A sum of squares for an Ising–XXZ model on a pentagon

Each site has a spin ½ with Pauli matrices X, Y, Z, and a string is a product of these. Enclose the lowest eigenvalue E₀ of
  H = 3Z₁Z₂ + 3Z₁Z₅ + 3Z₂Z₃ + 3Z₃Z₄ + 3Z₄Z₅ + X₂X₃ + Y₂Y₃ + X₄X₅ + Y₄Y₅

Giving each term its own lowest eigenvalue, E₀ ≥ −19. The aim is to write the energy as a constant plus squares A†A, whose means cannot be negative. H is unchanged by the site permutation (2 5)(3 4). Average the ground state over the group that this generates, and write ≃ between operators that then have equal means. Then H ≃ 6Z₁Z₂ + 6Z₂Z₃ + 3Z₃Z₄ + 2X₂X₃ + 2Y₂Y₃. In A†A, two strings with real coefficients leave a cross term only if they commute, and a relative factor i reverses that. Take
  A₁ = 1 + Z₁Z₂ + Z₂Z₃ + Z₁Z₃
    A₁² = 4 + 4Z₁Z₂ + 4Z₂Z₃ + 4Z₁Z₃
  A₂ = 10 + 5Z₃Z₄ + 3X₄X₅ + 5Y₄Y₅ − 2iZ₁X₄Y₅ − 2Z₁Z₃ − 5Z₁Z₄
    A₂†A₂ = 192 + 120Z₃Z₄ + 60X₄X₅ + 80Y₄Y₅ − 90Z₁Z₃ − 140Z₁Z₄ − 30Z₄Z₅ + 12Z₁Z₅ − 12Z₁Z₃X₄X₅ ≃ 192 + 120Z₃Z₄ + 60X₂X₃ + 80Y₂Y₃ − 230Z₁Z₃ − 30Z₂Z₃ + 12Z₁Z₂ − 12Z₁X₂X₃Z₄
Let W = 57A₁² + A₂†A₂, and compare it with the energy term by term:
operator | coefficient in W | in 40H
Z₁Z₂ | 57·4 + 12 = 240 | 240
Z₂Z₃ | 57·4 − 30 = 198 | 240
Z₃Z₄ | 120 | 120
X₂X₃ | 60 | 80
Y₂Y₃ | 80 | 80
Z₁Z₃ | 57·4 − 230 = −2 | 0
Z₁X₂X₃Z₄ | −12 | 0
1 | 57·4 + 192 = 420 | 0
So 40H ≃ W − 420 + 42Z₂Z₃ + 20X₂X₃ + 2Z₁Z₃ + 12Z₁X₂X₃Z₄. As ⟨W⟩ ≥ 0 and no string's mean exceeds 1 in size, E₀ ≥ (−420 − 42 − 20 − 2 − 12)/40 = −62/5 = −12.4.

For an upper bound, take these blocks side by side (unnormalized, with Z = 1 on ↑):
  |↑⟩ on site 1, with ⟨Z₁⟩ = 1
  |↑↓⟩ − 2|↓↑⟩ on sites 2 and 3, with ⟨Z₂⟩ = −3/5, ⟨Z₃⟩ = 3/5, ⟨X₂X₃⟩ = ⟨Y₂Y₃⟩ = −4/5, ⟨Z₂Z₃⟩ = −1
  2|↑↓⟩ − |↓↑⟩ on sites 4 and 5, with ⟨Z₄⟩ = 3/5, ⟨Z₅⟩ = −3/5, ⟨X₄X₅⟩ = ⟨Y₄Y₅⟩ = −4/5, ⟨Z₄Z₅⟩ = −1
A term's mean is the product of its parts' means in the blocks. This gives ⟨H⟩ = 3·(−3/5) + 3·(−3/5) + 3·(−1) + 3·(3/5)·(3/5) + 3·(−1) − 4/5 − 4/5 − 4/5 − 4/5 = −11.72.

Hence −12.4 ≤ E₀ ≤ −11.72, a gap of 5.8% of the trial energy's depth below the spectrum's mean (at 0). Numerically (uncertified) E₀ ≈ −12.1056, so the upper bound has 57% of the slack. Of the unrounded lower bound's slack in the ground state, in shares rounded to add up, the squares in turn hold 0%, 1%, and the leftover terms 99%.